A spin-1 Coulomb problem with Rashba coupling, in a Zeeman field

In effective atomic units, H = ½p² + 0.25(S_xp_y − S_yp_x) − S_z − 1/r, with spin-1 matrices S. Enclose E, the lowest level with J_z = L_z + S_z = 0, in the 2D continuum.

Bounds, including intermediate ones, are rounded outwards (lower ones down, upper ones up), and each ε up to which W ≥ 0 is proved is rounded down. Gaps and percentages come from the printed numbers.

Without the attraction, H₀ has the lowest band ½p² − √((0.25p_y)² + (0.25p_x)² + 1²). At its minimum the spin lies along the field, and the energy is E₀ = −1.

Absorbing the coupling into a matrix gauge field costs at most (0.0625 + 0.0625)/2, so the diamagnetic inequality gives E ≥ −2 − 0.0625 − 1 = −3.0625. Giving 0.47p² to the attraction puts its lowest level in this sector, n = 1/2, at −2/0.94. Then the band of H₀ − 0.47p² starts at −0.25²/0.12 − 0.06·1²/0.125 ≥ −1.001. Together, E ≥ −3.129. From above, the trial function e^(−λr) with n, m, spin = 1/2, 0, 0 has ⟨H⟩ = 0.5λ² − 2λ, and λ = 2 gives E ≤ −2.

To prove E ≥ ε, show that H − ε has no negative eigenvalue. For a share t of the kinetic energy, write H − ε = [t(p² + λ²)/2 − 1/r] + W. The bracket is diagonal in the Sturmians, which are Coulomb functions with the common exponent λ and ⟨1/r⟩ = 1. Its entries are tλn − 1, with n = radial nodes + |m| + ½, so only the first few are negative. If W ≥ 0, then W ≥ WP(PWP)⁻¹PW for any projector P (Aronszajn), and with P on a few Sturmians that leaves a finite matrix. For one function φ, with w = ⟨s, Wφ⟩ on each Sturmian s, the determinant changes sign, so that one negative eigenvalue is lifted, if ⟨φ, Wφ⟩ + Σw²/(tλn − 1) < 0. Sturmians left out of a table have w = 0.

Take t = 0.71, λ = 1.8 and ε = −2.17. Then the band of H₀ − 0.355p² starts at −1. That is at least ε + tλ²/2 = −1.0198, so W ≥ 0. For the single Sturmian φ with n, m, spin = 1/2, 0, 0, which S_z annihilates,
  Wφ = [0.261/r + 0.55 + 0.25(S_xp_y − S_yp_x)]φ.
The table has each operator's element between s and φ at λ = 1. By scaling, w is their sum with the weights 0.55/1.8 ≈ 0.30556 and 0.25, plus 0.261 for s = φ.
s (n, m, spin) | overlap | S_xp_y − S_yp_x | w | tλn − 1 | w²/(tλn − 1)
1/2, 0, 0 | 1/2 | 0 | 0.4138 | −0.361 | −0.4743
3/2, 0, 0 | −1/2 | 0 | −0.1528 | 0.917 | 0.02546
3/2, 1, −1 | 0 | 1/2 | 0.1250 | 0.917 | 0.01704
3/2, −1, +1 | 0 | −1/2 | −0.1250 | 0.917 | 0.01704
The last column and ⟨φ, Wφ⟩ = 0.4138 add up to −9.6e-4 < 0. That lifts the bracket's only negative entry, so E ≥ −2.17.

A mixture φ = Σ c·s does better, at t = 0.53, λ = 2 and ε = −2.09. Then the band of H₀ − 0.265p² starts at −1. That covers ε + tλ²/2 = −1.03. With ⟨X⟩ for ⟨s, Xφ⟩ at λ = 2,
  w = ⟨s, Wφ⟩ = 0.94·n·c + 0.09⟨1⟩ + 0.25⟨S_xp_y − S_yp_x⟩ − ⟨S_z⟩.
s (n, m, spin) | c | ⟨1⟩ | ⟨S_xp_y − S_yp_x⟩ | ⟨S_z⟩ | w | tλn − 1 | w²/(tλn − 1)
1/2, 0, 0 | 20 | 5.0000 | −1.5000 | 0 | 9.4750 | −0.47 | −191.01
3/2, 0, 0 | 0 | −5.0000 | 0 | 0 | −0.45000 | 0.59 | 0.343
3/2, 1, −1 | −1 | −0.75000 | 10.000 | 0.75000 | 0.27250 | 0.59 | 0.126
3/2, −1, +1 | 2 | 1.5000 | −10.000 | 1.5000 | −1.0450 | 0.59 | 1.85
5/2, 0, 0 | 0 | 0 | 1.5000 | 0 | 0.37500 | 1.65 | 0.0852
5/2, 1, −1 | 0 | 0.43301 | 0 | −0.43301 | 0.47198 | 1.65 | 0.135
5/2, −1, +1 | 0 | −0.86603 | 0 | −0.86603 | 0.78809 | 1.65 | 0.376
Here Σ cw = 187.1 and the last column sums to −188.1. Their total is negative, so E ≥ −2.09.

Now P takes all Sturmians with n ≤ N. The upper bound is Rayleigh–Ritz's in the same shells, with its own λ, and both are checked in interval arithmetic.
N | functions | λ | t | lower | upper | gap/binding | seconds, given λ
1/2 | 1 | 1.9 | 0.64 | −2.162 | −2.000 | 0.15 | 0.009
3/2 | 4 | 1.9 | 0.59 | −2.0756 | −2.0718 | 0.0035 | 0.009
5/2 | 7 | 1.9 | 0.59 | −2.073577 | −2.073525 | 4.8e-5 | 0.009
9/2 | 13 | 1.9 | 0.59 | −2.073554420 | −2.073554407 | 1.2e-8 | 0.009
The binding energy obeys 1.073554407 ≤ E₀ − E ≤ 1.073554420, and relative gaps use its lower end. The earlier lower bounds fall short of the best upper one by 92% (diamagnetic inequality), 98.3% (shared kinetic energy), 9.0% (one-function projection) and 1.5% (mixture).

Perturbation theory from −2 adds −0.0625 (|m| = 1) at second order. Its total, −2.0625, is above the best upper bound by 1.0% of the binding energy.

At N = 5/2 and λ = 1.9, a small t leaves more Sturmians with tλn < 1, and a large t makes W ≥ 0 fail sooner:
t | 1/(tλ) | W ≥ 0 is proved up to ε = | lower
0.06 | 8.77 | −1.109 | none found
0.1 | 5.26 | −1.181 | none found
0.3 | 1.75 | −1.542 | −2.07369
0.59 | 0.892 | −2.065 | −2.073577
0.79 | 0.666 | −2.426 | −2.427

The best Ritz function's moments (uncertified), with the first trial's in brackets, are ⟨1/r⟩ ≈ 3.94 (4.00), ⟨r⟩ ≈ 0.515 (0.500), ⟨S_xp_y − S_yp_x⟩ ≈ −0.570 (0) and ⟨S_z⟩ ≈ 0.0299 (0). The weights of abs(m) = 0 and 1 are 0.9591 and 0.0409.

Other levels, bounded the same way:
sector | level | lower | upper | level − E ≥ | ≤
J_z = 1 | 1 | −3.0232 | −3.0231 | −0.9497 | −0.9495
J_z = 2 | 1 | −1.2333 | −1.2332 | 0.8402 | 0.8404
J_z = −1 | 1 | −1.0885 | −1.0884 | 0.9850 | 0.9852

The sector's lowest level of H + gS_z is concave in g, and its slope is the mean ⟨S_z⟩. So the chords between lower bounds at ±g and E ≤ −2.073554407 enclose that mean.
g | lower at g | lower at −g | mean ≥ | ≤
0.3 | −2.066862009 | −2.086402950 | 0.022 | 0.043
0.03 | −2.072684076 | −2.074481850 | 0.0290 | 0.0310
0.003 | −2.073464889 | −2.073644522 | 0.02983 | 0.03004